Relaxation rate of a facilitated spin chain with additive rates

In equilibrium the sites of an infinite chain independently hold 0 or 1, with probabilities 1/5 and 4/5. Site i is redrawn at a rate equal to the number of the sets {i + 1} and {i − 1, i + 3} that hold only 1's. Bound the generator's gap Δ.

All bounds are rounded outwards (lower ones down, upper ones up). The percentage width comes from the printed bounds.

Minus the generator is H = Σhᵢ, where hᵢ = g(1 − average over site i), and the rate g depends on the context, which is written with a dot for that site. A site with 111 on its right is always mobile, so that string can spread to free any site, and only constants are invariant.

On 2 free sites (in parentheses) between fixed ones, the slowest blocks of H are
0(00,01,10,11)100 (and 2 more with this spectrum): [[4,−4,0,0], [−1,5,0,−4], [0,0,4,−4], [0,−1,−1,2]]/5, characteristic polynomial x(x − 1)(5x² − 10x + 4), eigenvalues 0, (5 − √5)/5, 1, (5 + √5)/5
0(00,01,10,11)101 (and 3 more with this spectrum): [[4,−4,0,0], [−1,5,0,−4], [0,0,8,−8], [0,−1,−2,3]]/5, characteristic polynomial x(25x³ − 100x² + 119x − 40), eigenvalues 0, 0.571, 1.34, 2.09
0(01,11)000 (and 3 more with this spectrum): [[4,−4], [−1,1]]/5, eigenvalues 0, 1
0(01,10,11)001 (and 2 more with this spectrum): [[4,0,−4], [0,4,−4], [−1,−1,2]]/5, eigenvalues 0, 4/5, 6/5
1(00,01,10,11)110: [[8,−4,−4,0], [−1,9,0,−8], [−1,0,5,−4], [0,−2,−1,3]]/5, characteristic polynomial x(x − 1)(5x² − 20x + 19), eigenvalues 0, 1, (10 − √5)/5, (10 + √5)/5

On 3 free sites, the slowest blocks of H are
0(000,001,010,011,100,101,110,111)100: [[4,−4,0,0,0,0,0,0], [−1,5,0,−4,0,0,0,0], [0,0,8,−4,0,0,−4,0], [0,−1,−1,6,0,0,0,−4], [0,0,0,0,4,−4,0,0], [0,0,0,0,−1,5,0,−4], [0,0,−1,0,0,0,5,−4], [0,0,0,−1,0,−1,−1,3]]/5, characteristic polynomial x(x − 1)²(5x² − 10x + 4)(25x³ − 100x² + 115x − 32), eigenvalues 0, 0.409, (5 − √5)/5, 1 (×2), (5 + √5)/5, …
0(000,001,010,011,100,101,110,111)101: [[4,−4,0,0,0,0,0,0], [−1,5,0,−4,0,0,0,0], [0,0,12,−8,0,0,−4,0], [0,−1,−2,7,0,0,0,−4], [0,0,0,0,4,−4,0,0], [0,0,0,0,−1,5,0,−4], [0,0,−1,0,0,0,9,−8], [0,0,0,−1,0,−1,−2,4]]/5, characteristic polynomial x(x − 1)(25x³ − 100x² + 119x − 40)(25x³ − 125x² + 164x − 48), eigenvalues 0, 0.411, 0.571, 1, 1.34, …

A short certificate, checked exactly, is M = 0.05{h₁,h₂} + 0.15{h₂,h₃} + 0.8{h₃,h₄} + 0.4{h₁,h₃} + 0.6{h₂,h₄} + {h₁,h₄} + ΣᵢΣ_P aᵢ(P) g(P) Pᵢ ≥ 0, where h = Σg(P) P, with one projector P for each context:
context | g | a₁, a₂, a₃, a₄ | g − Σa
0·100 | 1 | 0.2, 0.05, 0.12, 0.41 | 0.22
0·101 | 1 | 0.2, 0.15, 0.09, 0.34 | 0.22
0·110 | 1 | 0.02, 0.09, 0.38, 0.29 | 0.22
0·111 | 1 | −0.02, 0.08, 0.43, 0.29 | 0.22
1·001 | 1 | 0.93, −0.52, 0.25, 0.12 | 0.22
1·011 | 1 | 0.15, 0.35, −0.3, 0.58 | 0.22
1·100 | 1 | 0.01, 0.05, 0.4, 0.32 | 0.22
1·101 | 2 | 0.2, 0.2, 0.3, 1.08 | 0.22
1·110 | 1 | 0.02, 0.1, 0.4, 0.26 | 0.22
1·111 | 2 | 0.05, 0.2, 0.4, 1.13 | 0.22
The anticommutators have total weight 1 at each distance up to 3, as in H², and farther terms commute and have products ≥ 0. So the translates of M add up to at most H² − 0.22H, and Δ ≥ 0.22.

Upper bounds. A test function Σₓe^(ikx)uₓ gives Δ ≤ f/S, its Dirichlet form over its variance, per site. Below, [w] is 1 where the string w occurs and 0 elsewhere. For u = [000000] at k = 0, f sums probability × rate × |change|² over one direction of each move that contributes: 00000(1→0)1 16/78125 × 1/5 × 1. S is the Fourier sum of the covariances at all distances, and both come from unrounded values. The best few distinct bounds from each length of string, with k the best multiple of π/2 or π/3 for each u:
u | mean | covariance at distance 0, 1, … | k | S | f | Δ ≤
[0] | 1/5 | 4/25 | 0 | 4/25 | 144/625 | 36/25
[00] | 1/25 | 24/625, 4/625 | 0 | 32/625 | 144/3125 | 9/10
[10] | 4/25 | 84/625, −16/625 | π | 116/625 | 832/3125 | 208/145
[000] | 1/125 | 124/15625, 24/15625, 4/15625 | 0 | 36/3125 | 144/15625 | 4/5
[100] | 4/125 | 484/15625, −16/15625, −16/15625 | π/3 | 484/15625 | 128/3125 | 160/121
[0000] | 1/625 | 0.00160, 0.000317, 24/390625, 4/390625 | 0 | 928/390625 | 16/15625 | 25/58
[00000] | 1/3125 | 0.000320, 0.0000639, 0.0000127, 2.46×10⁻⁶, … | 0 | 0.000479 | 16/78125 | 0.428
[000000] | 1/15625 | 0.0000640, 0.0000128, 2.56×10⁻⁶, 5.08×10⁻⁷, … | 0 | 0.00009594 | 16/390625 | 0.427
Optimizing u on 2, 3, 7, 9 sites (2, 4, 64, 256 parameters, 0.5 s) gives Δ ≤ 0.878, 0.690, 0.292, 0.273 at k = 0.

Lower bounds. Let εₘ be the least nonzero level of m consecutive terms with the worst fixed boundary. Terms more than 3 apart commute, so their products are ≥ 0, and ‖h‖ ≤ 2. Squaring the block and adding its translates, as Knabe did, then gives Δ ≥ (mεₘ − 3² × 2)/(m − 3), which no length below makes positive. More flexibly, a semidefinite program makes Σᵢⱼhᵢhⱼ/(m − |i − j|) − γΣhᵢ/m + Y⊗1 − 1⊗Y ≥ 0 on the block, where Y acts on the excited states of m − 1 terms, within each class of strings that they connect. Over all translates Y cancels and only distant products are missing, so H² ≥ γH and Δ ≥ γ.
m | largest matrix | εₘ ≥ | that boundary | unknowns in Y | γ | seconds
4 | 16 | 0.3562 | 0…100 | 328 | 0.237 | 0.2
5 | 32 | 0.3222 | 0…100 | 1432 | 0.238 | 1
6 | 64 | 0.3012 | 0…100 | – | not run | 0.05
7 | 128 | 0.2873 | 0…100 | – | not run | 0.1
8 | 256 | 0.2777 | 0…100 | – | not run | 0.3

What mattered at m = 5. Each version of that inequality is limited by a worst block state (uncertified), whose products at distance 0, 1, … add up to about the best γ, in units of its energy. With Y = 0 it has 11, 3, 8, 58, 20% of its energy on successive terms, whereas Y forces equal shares.
version | % of its energy in the leading contexts | products by distance | γ
Y = 0 | 0·111: 66, 0·110: 20, 1·001: 10, 1·011: 2, the rest: 2 | 1.005, −0.583, 0.175, −0.472, 0.018 | 0.142
no products beyond distance 3 | 0·111: 69, 0·110: 16, 0·101: 11, 0·100: 2, the rest: 2 | 1.010, −0.790, 0.020, −0.002 | 0.238
full | 0·111: 69, 0·110: 16, 0·101: 11, 0·100: 2, the rest: 2 | 1.010, −0.790, 0.020, −0.001, 0.0002 | 0.238

So 0.238 ≤ Δ ≤ 0.273, a width of 13% of the upper bound.